Intermediate Hamiltonians for a deep Gaussian cluster potential with Coulomb repulsion

In the continuum in three dimensions, H = −10.4∇² + V(r), in MeV and fm, with V(r) = −60e^(−0.2r²) + 6 erf(0.75r)/r. Bound the lowest level E with ℓ = 0 and with ℓ = 1, by splitting off a solvable Coulomb Hamiltonian H₀ and projecting the rest on N functions. Errors, in brackets, are relative to the binding energy.

Bounds are rounded outwards (lower ones down, upper ones up), and the Sturmians' κ and Z in the safe direction. Errors come from the printed numbers.

Write H = H₀ + W with W > 0. By Cauchy–Schwarz, W ≥ Σ|i⟩(B⁻¹)ᵢⱼ⟨j| for any N functions, where Bᵢⱼ = ⟨i|1/W|j⟩. Bazley takes H₀'s lowest eigenstates, so the levels are bounded below by those of an N×N matrix, but capped at the first level of H₀ that is left out. Ritz's upper bound uses ⟨i|W|j⟩ in place of B⁻¹. Integrals and eigenvalues are enclosed in interval arithmetic, and errors are measured from the middle of a validated node count's interval. The tables give that matrix's lowest eigenvalue, the cap, and the resulting bounds.

For ℓ = 0, −26.668291 < E < −26.668290, and the next level is between −1.911 and −1.910. The base potential −56/r leaves W = 56/r + 6 erf(0.75r)/r − 60e^(−0.2r²). H₀'s levels begin −980/13, −245/13 and −980/117, and its first two reduced radial functions are r e^(−35r/13) and (1 − 35r/26)r e^(−35r/26). In the first, ⟨1/W⟩ ≈ 0.0380242, whose inverse 26.2990 replaces ⟨W⟩ ≈ 100.018. For N = 2, with normalized functions, B ≈ [[0.0380242, −0.0409988], [−0.0409988, 0.192518]] and B⁻¹ ≈ [[34.1378, 7.27001], [7.27001, 6.74255]].
N | matrix's lowest | cap | lower | Ritz | lower, next level
1 | −49.09 | −245/13 | −49.1 (84%) | 24.7 (193%) | −18.9 (889%)
2 | −42.96 | −980/117 | −43.0 (61%) | −20.7 (22%) | −10.40 (444%)
3 | −41.78 | −245/52 | −41.8 (57%) | −22.0 (18%) | −10.39 (444%)
4 | −41.32 | −196/65 | −41.4 (55%) | −22.4 (16%) | −10.39 (444%)
6 | −40.95 | −20/13 | −41.0 (54%) | −22.7 (15%) | −10.39 (444%)

The deeper base −230/r, tuned for N = 6, has the levels −66125/52, −66125/208 and −66125/468. In its lowest state, ⟨1/W⟩ ≈ 0.000616373, whose inverse 1622.39 replaces ⟨W⟩ ≈ 2488.62. For N = 2, with normalized functions, B ≈ [[0.000616373, −0.000246669], [−0.000246669, 0.00273366]] and B⁻¹ ≈ [[1683.18, 151.880], [151.880, 379.515]].
N | matrix's lowest | cap | lower | Ritz | lower, next level
1 | 350.8 | −66125/208 | −318 (1090%) | 1217 (4660%) | −318 (16500%)
2 | 4.88 | −66125/468 | −142 (432%) | 28.1 (205%) | −142 (7330%)
3 | −25.715 | −66125/832 | −79.5 (198%) | −23.7 (11%) | −79.5 (4060%)
4 | −26.957 | −2645/52 | −50.9 (91%) | −26.44 (0.86%) | −50.9 (2560%)
6 | −26.961 | −25.9517 | −26.97 (1.1%) | −26.47 (0.74%) | −26.0 (1260%)
The cap sets the lower bound on E at N = 1, 2, 3 and 4.

Bound Coulomb states are not complete, but the Sturmians Sₙ, which are r e^(−κr) times Laguerre polynomials orthonormal in the weight 1/r, are. With a base −Z/r, they make H₀ + 10.4κ² diagonal, with entries 20.8κ(n + 1) − Z for n = 0, 1, …. Projecting W on Sₙ/r then proves E ≥ −10.4κ² if that diagonal plus B⁻¹ is positive, and no omitted entry is negative. Any Z ≥ 53 keeps W positive, and Z is taken about as large as the omitted entries allow. The Ritz column uses its own κ, at which −10.4κ² is its result. For N = 1, κ = 1.623 and Z = 67 give the entries −33.2416 and 0.5168, and B⁻¹ ≈ 33.2570 lifts the first to 0.015. For N = 2, κ = 1.6048 and Z = 100 give the entries −66.62016, −33.24032 and 0.13952. Then B ≈ [[0.014453516, −0.0027619146], [−0.0027619146, 0.016376423]], and the sum [[4.87115, 12.0571], [12.0571, 29.8565]] has determinant 0.062.
N | κ | Z | lower | Sturmian Ritz | time
1 | 1.623 | 67 | −27.40 (2.7%) | −21.2 (21%) | 80 ms
2 | 1.6048 | 100 | −26.79 (0.46%) | −26.22 (1.7%) | 0.2 s
3 | 1.60203 | 133 | −26.692 (0.089%) | −26.50 (0.63%) | 0.4 s
4 | 1.601408 | 166 | −26.6709 (0.0098%) | −26.604 (0.24%) | 0.6 s
6 | 1.6013401 | 233 | −26.66862 (0.0012%) | −26.6654 (0.011%) | 1.1 s
From below, two Sturmians beat the best result with six bound states.

For ℓ = 1, −10.94761 < E < −10.94760. With the base −56/r, H₀'s levels begin −245/13, −980/117 and −245/52, and its first two reduced radial functions are r²e^(−35r/26) and (1 − 35r/78)r²e^(−35r/39). In the first, ⟨1/W⟩ ≈ 0.20098987, whose inverse 4.97538 replaces ⟨W⟩ ≈ 9.19273. For N = 2, with normalized functions, B ≈ [[0.2009899, 0.03093540], [0.03093540, 0.1005405]] and B⁻¹ ≈ [[5.22271, −1.60698], [−1.60698, 10.4407]].
N | matrix's lowest | cap | lower | Ritz
1 | −13.87 | −980/117 | −13.9 (27%) | −9.6 (12%)
2 | −13.79 | −245/52 | −13.8 (26%) | −9.6 (12%)
3 | −13.76 | −196/65 | −13.8 (26%) | −9.6 (12%)
4 | −13.76 | −245/117 | −13.8 (26%) | −9.6 (12%)
6 | −13.75 | −245/208 | −13.8 (26%) | −9.6 (12%)

The deeper base −130/r, tuned for N = 6, has the levels −1625/16, −1625/36 and −1625/64. In its lowest state, ⟨1/W⟩ ≈ 0.00901249, whose inverse 110.957 replaces ⟨W⟩ ≈ 155.677. For N = 2, with normalized functions, B ≈ [[0.009012486, −0.003775708], [−0.003775708, 0.02222232]] and B⁻¹ ≈ [[119.4605, 20.29706], [20.29706, 48.44840]].
N | matrix's lowest | cap | lower | Ritz
1 | 9.39 | −1625/36 | −45.2 (313%) | 54.2 (595%)
2 | −10.9642 | −1625/64 | −25.4 (132%) | −10.915 (0.30%)
3 | −10.9690 | −65/4 | −16.3 (49%) | −10.923 (0.22%)
4 | −10.9692 | −1625/144 | −11.29 (3.1%) | −10.925 (0.21%)
6 | −10.9692 | −1625/256 | −10.970 (0.20%) | −10.926 (0.20%)
The cap sets the lower bound on E at N = 1, 2, 3 and 4.

With Sturmians, the entries are 20.8κ(n + 2) − Z. For N = 1, κ = 1.075 and Z = 67 give the entries −22.28 and 0.08, and B⁻¹ ≈ 22.3095 lifts the first to 0.030. For N = 2, κ = 1.043 and Z = 86 give the entries −42.6112, −20.9168 and 0.7776. Then B ≈ [[0.02312545, 0.003189622], [0.003189622, 0.01655743]], and the sum [[1.81152, −8.55759], [−8.55759, 41.1276]] has determinant 1.3.
N | κ | Z | lower | Sturmian Ritz | time
1 | 1.075 | 67 | −12.1 (11%) | none found | 60 ms
2 | 1.043 | 86 | −11.32 (3.4%) | −10.23 (6.6%) | 0.3 s
3 | 1.0297 | 107 | −11.027 (0.73%) | −10.29 (6.0%) | 0.5 s
4 | 1.02688 | 128 | −10.967 (0.18%) | −10.71 (2.2%) | 0.7 s
6 | 1.02623 | 170 | −10.9528 (0.047%) | −10.929 (0.17%) | 1.3 s
From below, four Sturmians beat the best result with six bound states.